Proving Temple's hypothesis for ¹A₁, ³A₁ and ³E in LiH₆⁷⁺ (centred octahedron, R = 1 bohr)

Two electrons move in the continuum around fixed nuclei: Li and H(2) are the poles of a regular octahedron and H(3), H(4), H(5) and H(6) go round its equator, all at a distance R from H(1) at its centre, where R = 1. In atomic units Ĥ = h₁ + h₂ + 1/r₁₂, with h = −∇²/2 − 1/r_H(1) − 3/r_Li − 1/r_H(2) − 1/r_H(3) − 1/r_H(4) − 1/r_H(5) − 1/r_H(6). Energies omit the nuclear repulsion, 5·1/1 + 3/1 + 8·1/1.4142 + 4·3/1.4142 + 2·1/2 + 3/2 ≈ 24.642. The point group is C4v, with H(1) at (0, 0, −0.22), Li at (0, 0, 0.78), H(2) at (0, 0, −1.22) and H(3) at (1.00, 0, −0.22) and the others placed by symmetry. In each of the sectors ¹A₁ (totally symmetric), ³A₁ and ³E (transforming like x), the levels are E₀ ≤ E₁ ≤ …, with each multiplet counted once. How much repulsion must a bound on E₁ keep for Temple's inequality to bound E₀?

Bounds are rounded outwards (lower ones and ρ down, upper ones up). Gaps and widths come from the printed numbers, and the gaps are rounded up.

For a normalized ψ of K symmetrized correlated Gaussians, λ = ⟨Ĥ⟩ is an upper bound and r = (Ĥ − λ)ψ is the residual. If λ < ρ ≤ E₁, then (Ĥ − E₀)(Ĥ − ρ) ≥ 0, which gives Temple's E₀ ≥ λ − ‖r‖²/(ρ − λ). Even with half its kinetic energy, h is certified to stay above −15.4. So with T the electrons' kinetic energy and any s > 0, Ĥ + c ≥ (T + s)/2 for c = 30.8 + s/2. Dividing the product by Ĥ + c discounts the residual's short wavelengths, and gives the weighted bound E₀ ≥ λ − μ(ρ + c)/(ρ − λ) for a certified μ ≥ 2⟨r|(T + s)⁻¹|r⟩. Both norms are rounded up far enough to cover the rounding of λ.

The states of h below −3.26 are counted by the eigenvalues above 1 of its Birman–Schwinger kernel. Expanding that in 1428 Sturmians, with a bound on the rest, shows that eigenvalue number 12 is at most 0.95, so there are only 11: 5×a₁ + 2×e + b₁ + b₂. Gaussian orbitals |i⟩ approximate those, and 2×e + 4×a₁ + b₁ + b₂ more, marked °, allow for correlation. Bounds on their residuals prove h ≥ Σ eᵢ|i⟩⟨i| − 3.26(1 − P), where P projects on all 21. These are the main ones used below, with their radius about the centre of charge, their mean inverse distance from each kind of centre (which shows where they sit) and their e:

orbital | √⟨r²⟩ | ⟨1/r_H(1)⟩ | ⟨1/r_Li⟩ | ⟨1/r_H(2)⟩ | ⟨1/r_H(3)⟩ | e
1a₁ | 0.849 | 1.24 | 2.70 | 0.57 | 0.78 | −9.063
2a₁ | 0.962 | 1.57 | 1.32 | 0.98 | 0.92 | −6.879
1e | 1.17 | 1.02 | 0.86 | 0.67 | 0.93 | −5.589
3a₁ | 1.41 | 0.97 | 0.83 | 1.41 | 0.72 | −4.536
4a₁ | 1.6 | 0.95 | 0.83 | 0.55 | 0.70 | −4.319
2e | 1.5 | 0.75 | 0.85 | 0.64 | 0.68 | −3.858
5a₁ | 2.0 | 0.73 | 0.82 | 0.52 | 0.54 | −3.407
6a₁° | 1.2 | 1.02 | 1.50 | 1.00 | 0.82 | −2.505
7a₁° | 1.7 | 1.17 | 0.72 | 1.31 | 0.66 | −2.238
8a₁° | 1.7 | 1.14 | 1.19 | 0.73 | 0.74 | −2.057
9a₁° | 1.8 | 1.08 | 1.84 | 0.53 | 0.65 | −1.301

Without repulsion a configuration has its bare energy, the sum of its e. A state with an electron outside P is only known to lie above −9.063 − 3.26 = −12.323, a ceiling on every bound from these orbitals. Bazley's projection restores part of the repulsion: by Cauchy–Schwarz, 1/r₁₂ is at least the operator that is (Q r₁₂ Q)⁻¹ on a set Q of configurations and 0 elsewhere, so that replacement lowers every level. A bound is set either by an eigenvalue of the matrix inside Q or by something left outside. Q starts from the lowest two configurations. Each later step adds the lowest one outside if that holds the bound down, and otherwise the one that gains most at that step. The first few give a certificate: with their bare energies D on a diagonal and a rounded matrix M ≥ Q r₁₂ Q, completing squares in D + M⁻¹ − x leaves as many negative ones as there are eigenvalues below x. That is done with the exact M⁻¹ and shown rounded, without terms under 0.0005, and rounding M and x can leave it a little below the table's row for the same configurations. The conclusions use each table's last row, and not these short certificates. Each table also shows how far below λ the two bounds on E₀ fall with that ρ, rounded up.

¹A₁ has 9·10/2 (a₁⊗a₁) + 4·5/2 (e⊗e) + 2·3/2 (b₁⊗b₁) + 2·3/2 (b₂⊗b₂) = 61 configurations. With K = 128 (80 s), λ = −16.599657, ‖r‖² = 0.577, s = 5, c = 33.3 and μ = 4.37×10⁻⁵.

added to Q | its bare energy | ρ set by | ρ | ρ − λ | Temple gap | weighted gap
nothing |  | 1a₁ 2a₁ | −15.942 | 0.657657 | 0.878 | 0.001154
(1a₁)² | −9.063 − 9.063 = −18.126 | 1a₁ 2a₁ | −15.942 | 0.657657 | 0.878 | 0.001154
1a₁ 2a₁ | −9.063 − 6.879 = −15.942 | Q's matrix | −14.954 | 1.645657 | 0.351 | 0.000488
1a₁ 3a₁ | −9.063 − 4.536 = −13.599 | Q's matrix | −14.912 | 1.687657 | 0.342 | 0.000477
1a₁ 5a₁ | −9.063 − 3.407 = −12.470 | Q's matrix | −14.897 | 1.702657 | 0.339 | 0.000473
1a₁ 9a₁° | −9.063 − 1.301 = −10.364 | Q's matrix | −14.880 | 1.719657 | 0.336 | 0.000469
1a₁ 6a₁° | −9.063 − 2.505 = −11.568 | Q's matrix | −14.867 | 1.732657 | 0.334 | 0.000465
all 61 |  | Q's matrix | −14.788 | 1.811657 | 0.319 | 0.000447

Dropping the repulsion already gives ρ > λ. For the first three, with x = −14.914:

rows of M | rows of M⁻¹, to four decimals | diagonal of D + M⁻¹ − x
0.806  −0.215  0.022 | 1.3104  0.2648  0.0346 | −1.9016
−0.215  1.107  −0.331 | 0.2648  1.0127  0.1936 | −0.0153
0.022  −0.331  1.701 | 0.0346  0.1936  0.6251 | 1.9401

The quadratic form is about 1.940(v₃ + 0.018v₁ + 0.100v₂)² − 1.902(v₁ − 0.137v₂)² + 0.0013v₂². Outside Q nothing is below (2a₁)² at −13.758, so E₁ ≥ −14.914, against the table's −14.912.

³A₁ has 9·8/2 (a₁⊗a₁) + 4·3/2 (e⊗e) + 2·1/2 (b₁⊗b₁) + 2·1/2 (b₂⊗b₂) = 44 configurations. With K = 128 (82 s), λ = −15.137864, ‖r‖² = 0.649, s = 10, c = 35.8 and μ = 5.63×10⁻⁵.

added to Q | its bare energy | ρ set by | ρ | ρ − λ | Temple gap | weighted gap
nothing |  | 1a₁ 3a₁ | −13.599 | 1.538864 | 0.422 | 0.000813
1a₁ 2a₁ | −9.063 − 6.879 = −15.942 | 1a₁ 3a₁ | −13.599 | 1.538864 | 0.422 | 0.000813
1a₁ 3a₁ | −9.063 − 4.536 = −13.599 | 1a₁ 4a₁ | −13.382 | 1.755864 | 0.370 | 0.000719
1a₁ 4a₁ | −9.063 − 4.319 = −13.382 | Q's matrix | −13.006 | 2.131864 | 0.305 | 0.000602
1a₁ 6a₁° | −9.063 − 2.505 = −11.568 | Q's matrix | −12.983 | 2.154864 | 0.302 | 0.000597
1a₁ 8a₁° | −9.063 − 2.057 = −11.120 | Q's matrix | −12.974 | 2.163864 | 0.300 | 0.000594
1a₁ 7a₁° | −9.063 − 2.238 = −11.301 | Q's matrix | −12.967 | 2.170864 | 0.299 | 0.000593
all 44 |  | Q's matrix | −12.945 | 2.192864 | 0.296 | 0.000587

Dropping the repulsion already gives ρ > λ. For the first three, with x = −13.006:

rows of M | rows of M⁻¹, to four decimals | diagonal of D + M⁻¹ − x
1.380  −0.249  −0.090 | 0.7465  0.1063  0.0410 | −2.1895
−0.249  1.744  0.012 | 0.1063  0.5886  0.0016 | −0.0044
−0.090  0.012  1.606 | 0.0410  0.0016  0.6250 | 0.2490

The quadratic form is about −2.190(v₁ − 0.049v₂ − 0.019v₃)² + 0.250(v₃ + 0.014v₂)² + 0.0007v₂². Outside Q nothing is below 1a₁ 5a₁ at −12.470, so E₁ ≥ −13.006.

³E has 9·4 (a₁⊗e) + 4·2 (e⊗b₁) + 4·2 (e⊗b₂) = 52 configurations. With K = 128 (50 s), λ = −13.87119, ‖r‖² = 0.710, s = 10, c = 35.8 and μ = 0.000125.

added to Q | its bare energy | ρ set by | ρ | ρ − λ | Temple gap | weighted gap
nothing |  | 1a₁ 2e | −12.921 | 0.95019 | 0.748 | 0.00301
1a₁ 1e | −9.063 − 5.589 = −14.652 | 1a₁ 2e | −12.921 | 0.95019 | 0.748 | 0.00301
1a₁ 2e | −9.063 − 3.858 = −12.921 | 2a₁ 1e | −12.468 | 1.40319 | 0.506 | 0.00208
2a₁ 1e | −6.879 − 5.589 = −12.468 | ceiling | −12.323 | 1.54819 | 0.459 | 0.00190

Dropping the repulsion already gives ρ > λ. For the first three, with x = −12.289:

rows of M | rows of M⁻¹, to four decimals | diagonal of D + M⁻¹ − x
1.425  −0.181  −0.026 | 0.7123  0.0807  0.0163 | −1.6507
−0.181  1.612  −0.075 | 0.0807  0.6309  0.0327 | −0.0011
−0.026  −0.075  1.510 | 0.0163  0.0327  0.6642 | 0.4852

The quadratic form is about −1.651(v₁ − 0.049v₂ − 0.010v₃)² + 0.485(v₃ + 0.069v₂)² + 0.0006v₂². Outside Q nothing is below the ceiling at −12.323, so E₁ ≥ −12.323.

Below, E₀ is enclosed by λ and the smallest gap. Separate Ritz calculations bound E₁ from above. The width of E₀'s enclosure is given relative to the ionization energy (the ion's ground energy, from a separate trial function, less this level's upper bound: −9.063 + 16.599 = 7.536 for ¹A₁, −9.063 + 15.137 = 6.074 for ³A₁, −9.063 + 13.871 = 4.808 for ³E).

sector | leading configurations of E₀ → E₁ (uncertified) | E₀ | width | E₁ | E₁ − E₀
¹A₁ | (1a₁)² (94%) → 1a₁ 2a₁ (92%) | [−16.600104, −16.599657] | 0.0059% | [−14.788, −14.689] | [1.811, 1.912]
³A₁ | 1a₁ 2a₁ (99%) → 1a₁ 3a₁ (98%) | [−15.138451, −15.137864] | 0.0097% | [−12.945, −12.920] | [2.192, 2.219]
³E | 1a₁ 1e (99%) → not identified | [−13.87309, −13.87119] | 0.040% | [−12.323, −12.194] | [1.548, 1.680]

The second Ritz value of ψ's Gaussians, −14.675 in ¹A₁, −12.812 in ³A₁ and −12.017 in ³E, is above E₁ and would be a false ρ. The lowest triplet is ³A₁, as the same methods give ³E ≥ −13.87309, ³B₁ ≥ −12.449 and at least −12.323 in every other sector.